# A lower bound from local energies: 6 electrons in 7 orbitals of the molecule B=NBC with its B3–C bond stretched to 2.20 Å

The molecule CH₅B₂N (SMILES B=NBC, with its heavy atoms numbered from the left), with its B3–C bond stretched from 1.58 to 2.20 Å. Its heavy atoms lie in the xy plane. Bond lengths in Å: B1–N 1.25; B1–H5 1.14. We keep 6 electrons in 7 atom-centred combinations of RHF/6-31G orbitals, and freeze the other 22. They are 1 = sp(B1→H5), 2 = s(H5), 3 = pz(B1), 4 = pz(N), 5 = p(B1), 6 = p(N), 7 = pz(B3). Only the Coulomb integrals (pp|qq) and the larger exchange integrals (pq|pq) are kept, and the mean field of the others is included in h.

H = Σ h_pq E_pq + ½ Σ (pq|rs) (E_pq E_rs − δ_qr E_ps), where E_pq = a†_p↑ a_q↑ + a†_p↓ a_q↓. It is defined by these rounded integrals, in units of 10 millihartree, with h_pq = h_qp and (pq|rs) = (qp|rs) = (rs|pq). Any others are zero.
h11 = −213, h22 = −181, h33 = −207, h44 = −256, h55 = −206, h66 = −254, h77 = −129, h12 = −46, h34 = −16, h37 = 2, h47 = −13, h56 = −16
(11|11) = 68, (11|22) = 49, (11|33) = 51, (11|44) = 29, (11|55) = 51, (11|66) = 29, (11|77) = 16, (22|22) = 89, (22|33) = 35, (22|44) = 21, (22|55) = 35, (22|66) = 21, (22|77) = 13, (33|33) = 50, (33|44) = 34, (33|55) = 44, (33|66) = 32, (33|77) = 18, (44|44) = 75, (44|55) = 33, (44|66) = 66, (44|77) = 32, (55|55) = 49, (55|66) = 33, (55|77) = 18, (66|66) = 71, (66|77) = 31, (77|77) = 50
(13|13) = 7, (15|15) = 7, (35|35) = 3, (46|46) = 4

Proved bounds are rounded outwards, and the gaps between them come from the printed numbers. Means, estimates and other approximate numbers below are rounded one at a time, so a list of them can miss its exact total in the last digit, and one that shows as zero may just be small. The bounds and gains that are used to compare choices come from unrounded coefficients, so a proof with rounded ones can differ from them. Choices that are combined are tuned again together, so their gains do not simply add.

The aim is to bound the lowest energy E with three up and three down electrons from below, using only a guess at the sizes of the ground state's amplitudes.

## A trial state

For an upper bound use a Gutzwiller state ψ. Start from the determinant with these molecular orbitals, given as unnormalized combinations of orbitals 1 to 7:
two electrons in each of (20, 19, 0, 0, 0, 0, 0), (0, 0, 10, 20, 0, 0, 7) and (0, 0, 0, 0, 11, 20, 0)
Expand it in occupations of the original orbitals, and multiply each term by g_p for every doubly occupied p, with g = (0.85, 0.85, 0.65, 0.8, 0.7, 0.7, 0.7).
Let z1 be the number of electrons in orbital 1 minus one, m1 its up electrons minus its down electrons, and so on. Summing exactly over the determinants of ψ gives, after rounding,
⟨z⟩ ≈ (0.04, −0.04, −0.59, 0.37, −0.39, 0.39, −0.78)
⟨z²⟩ ≈ (0.42, 0.42, 0.62, 0.50, 0.47, 0.47, 0.79)
The off-diagonal elements of h contribute −155.118 to its energy and the rest of H −755.739, both rounded up, so E ≤ −910.85.

## One square for each pair of determinants

Choose any positive number u_I for each determinant I. If H connects I and J by the element t, take the vector v = u_J |I⟩ ± u_I |J⟩, with the sign of t. The nonnegative operator |t| v v†/(u_I u_J) has that same element, and has |t| u_J/u_I and |t| u_I/u_J on its diagonal. Subtracting one of these for every such pair leaves a diagonal operator, with the values
e_I = H_II − Σ_J |H_IJ| u_J/u_I, summed over J ≠ I.
So E is at least the lowest of these local energies, which is Barta's inequality. The off-diagonal elements of H are the h_pq, for an electron that moves between p and q, and the exchange integrals (pq|pq), for two opposite spins that change places or a pair that moves. Measure the local energies from −790, the lowest H_II, and write a determinant by what each orbital holds.

Taking every u = 1 gives Gershgorin's bound.

The lowest local energies are those of these determinants, and of any with the same sum:
|↑↓↑↓020⟩: 0 − 2·46 − 4·16 − 13 − 2 = −171
|↑↓02↑↓0⟩: 4 − 2·46 − 4·16 − 2·13 = −178
|↑↓02↓↑0⟩: 11 − 2·46 − 4·16 − 2·13 − 7 = −178
So E ≥ −790 − 178 = −968. The mean local energy, weighted by u², is about −34.29.
That mean is the energy of u itself when the signs are ignored, so no choice of u can give a bound above it.

## Improving the guess

Raising u for a determinant raises its own local energy and lowers its neighbours'. So u should grow where the local energy is lowest. Take u to be a product of factors g^f, like a Jastrow factor, where each f is a simple function of the occupations. These are the families to try:
- each orbital's charge: z1, z2, z3, z4, z5, z6, z7
- Gutzwiller factors: z1², z2², z3², z4², z5², z6², z7²
- spins across the strong hops: m1 m2, m3 m4, m5 m6
- charges across the strong hops: z1 z2, z3 z4, z5 z6
- both ends of a strong hop charged: z1² z2², z3² z4², z5² z6²
- other pairs of charges: z1 z3, z1 z5, z2 z3, z2 z5, z3 z5, z4 z5, z4 z6
- other coupled spins: m1 m3, m1 m5, m3 m5, m3 m7, m4 m6, m4 m7
A family is promising if it accounts for much of the variation in the local energy. So each round shows the share of its variance, weighted by u², that a least-squares fit gains from the family. But the bound depends only on the lowest local energies, so a family helps only if it tells those determinants from their neighbours. The last column is the lowest local energy with that family added, when all the g are tuned to make it highest (computed, not proved). We take the best by that column, for up to four rounds. After each choice we tune the g with a preference for values near 1, round them, and then adjust them in steps of 0.01 to raise the bound. That preference, as well as the rounding, can leave the bound below the value in the table.

## Round 1

| family | share of the variance | lowest local energy |
| --- | --- | --- |
| each orbital's charge | 31% | −155.9 |
| Gutzwiller factors | 14% | −158.1 |
| spins across the strong hops | 18% | −165.2 |
| charges across the strong hops | 16% | −163.4 |
| both ends of a strong hop charged | 4% | −163.7 |
| other pairs of charges | 19% | −178.0 |
| other coupled spins | 5% | −169.0 |

Take each orbital's charge. Tuning, rounding and adjusting the g gives
u = 0.93^(z3) · 1.49^(z4) · 0.8^(z5) · 1.25^(z6) · 0.72^(z7)

The lowest local energies are those of these determinants, and of any with the same sum, where the ratios are shown rounded:
|↑↓0↓↑↓↑⟩: 17 − 92·1.000 − 13·2.069 − 16·1.563 − 16·0.640 − 16·0.624 − 13·0.483 − 2·1.292 ≈ −155.99
|↑↓0↑↑↓↓⟩: 21 − 96·1.000 − 13·2.069 − 16·1.563 − 16·0.640 − 16·0.624 − 13·0.483 − 2·1.292 ≈ −155.99
|↑↓0↑↓↑↓⟩: 24 − 99·1.000 − 13·2.069 − 16·1.563 − 16·0.640 − 16·0.624 − 13·0.483 − 2·1.292 ≈ −155.99
So E ≥ −790 − 156 = −946. The mean local energy, weighted by u², is about −54.27.

## Round 2

| family | share of the variance | lowest local energy |
| --- | --- | --- |
| Gutzwiller factors | 16% | −142.3 |
| spins across the strong hops | 27% | −142.8 |
| charges across the strong hops | 30% | −144.2 |
| both ends of a strong hop charged | 3% | −143.0 |
| other pairs of charges | 10% | −153.6 |
| other coupled spins | 6% | −154.7 |

Take Gutzwiller factors. Tuning, rounding and adjusting the g gives
u = 1.06^(z1) · 0.97^(z2) · 0.89^(z3) · 1.36^(z4) · 1.02^(z5) · 1.51^(z6) · 0.51^(z7) · 0.93^(z1²) · 0.92^(z2²) · 0.97^(z4²) · 1.03^(z5²) · 0.94^(z6²) · 0.81^(z7²)

The lowest local energies are those of these determinants, and of any with the same sum, where the ratios are shown rounded:
|↑↓↑↓020⟩: 0 − 46·0.9350 − 46·0.7830 − 16·1.4822 − 32·0.6977 − 16·0.6348 − 13·0.4491 − 2·0.7074 ≈ −142.48
|↑↓02↑↓0⟩: 4 − 46·0.935 − 46·0.783 − 16·1.433 − 32·0.675 − 26·0.477 − 16·0.654 ≈ −142.42
|↑↓↓↑020⟩: 7 − 46·0.9350 − 46·0.7830 − 16·1.4822 − 32·0.6977 − 16·0.6348 − 7·1.0000 − 13·0.4491 − 2·0.7074 ≈ −142.48
So E ≥ −790 − 142.48 = −932.48. The mean local energy, weighted by u², is about −59.45.

## Round 3

| family | share of the variance | lowest local energy |
| --- | --- | --- |
| spins across the strong hops | 24% | −142.3 |
| charges across the strong hops | 44% | −139.1 |
| both ends of a strong hop charged | 4% | −142.3 |
| other pairs of charges | 17% | −133.4 |
| other coupled spins | 5% | −142.0 |

Take other pairs of charges. Tuning, rounding and adjusting the g gives
u = 1.07^(z1) · 1.06^(z2) · 0.76^(z3) · 1.5^(z4) · 0.85^(z5) · 1.75^(z6) · 0.52^(z7) · 1.09^(z1²) · 0.79^(z2²) · 0.9^(z3²) · 0.9^(z4²) · 0.87^(z5²) · 0.87^(z6²) · 0.82^(z7²) · 0.77^(z1 z3) · 0.74^(z1 z5) · 0.83^(z2 z3) · 0.79^(z2 z5) · 0.78^(z3 z5) · 1.41^(z4 z5) · 1.27^(z4 z6)

The lowest local energies are those of these determinants, and of any with the same sum, where the ratios are shown rounded:
|↑↓↑↓020⟩: 0 − 46·0.928 − 46·0.799 − 32·0.642 − 16·1.123 − 16·0.584 − 13·0.422 − 2·0.586 ≈ −133.96
|↑↓↓↑020⟩: 7 − 46·0.928 − 46·0.799 − 32·0.642 − 16·1.123 − 16·0.584 − 7·1.000 − 13·0.422 − 2·0.586 ≈ −133.96
|2002200⟩: 70 − 92·1.1394 − 32·2.0401 − 32·0.4077 − 26·0.4231 − 7·0.8136 − 4·0.6846 − 3·0.3944 ≈ −133.77
So E ≥ −790 − 133.96 = −923.96. The mean local energy, weighted by u², is about −49.36.

## Round 4

| family | share of the variance | lowest local energy |
| --- | --- | --- |
| spins across the strong hops | 14% | −133.2 |
| charges across the strong hops | 24% | −131.1 |
| both ends of a strong hop charged | 1% | −133.3 |
| other coupled spins | 3% | −133.3 |

Take charges across the strong hops. Tuning, rounding and adjusting the g gives
u = 1.09^(z1) · 1.05^(z2) · 0.68^(z3) · 1.35^(z4) · 0.84^(z5) · 1.75^(z6) · 0.65^(z7) · 0.74^(z1²) · 0.54^(z2²) · 0.77^(z3²) · 0.75^(z4²) · 0.71^(z5²) · 0.71^(z6²) · 0.99^(z7²) · 0.82^(z1 z3) · 0.71^(z1 z5) · 0.84^(z2 z3) · 0.73^(z2 z5) · 0.76^(z3 z5) · 1.07^(z4 z5) · 0.92^(z4 z6) · 0.47^(z1 z2) · 0.73^(z3 z4) · 0.68^(z5 z6)

The lowest local energies are those of these determinants, and of any with the same sum, where the ratios are shown rounded:
|↑↓↑↓020⟩: 0 − 46·0.90746 − 46·0.79657 − 32·0.64749 − 16·1.02629 − 16·0.60980 − 13·0.42423 − 2·0.56503 ≈ −131.93
|↑↓02↑↓0⟩: 4 − 46·0.9041 − 46·0.7995 − 32·0.6367 − 16·1.0092 − 26·0.4734 − 16·0.5445 ≈ −131.91
|↑↓↓↑020⟩: 7 − 46·0.90746 − 46·0.79657 − 32·0.64749 − 16·1.02629 − 16·0.60980 − 7·1.00000 − 13·0.42423 − 2·0.56503 ≈ −131.93
So E ≥ −790 − 131.93 = −921.93. The mean local energy, weighted by u², is about −76.27.

## Where the slack is

The bound is about 11.08 below the upper bound. In ψ the squares account for 7.54 of that, and local energies above the lowest for 3.54. A perfect u would give about −915.49 (computed, not proved), which is the lowest energy if every off-diagonal element of H is made negative. The rest of the way to E is the price of ignoring the signs, which can't all be favourable around every loop of moves.

## Result

So −921.93 ≤ E ≤ −910.85 is proved for this Hamiltonian. The window is 11.08 wide (about 111 millihartree). Diagonalizing in floating point gives E ≈ −913.05, which isn't part of the proof.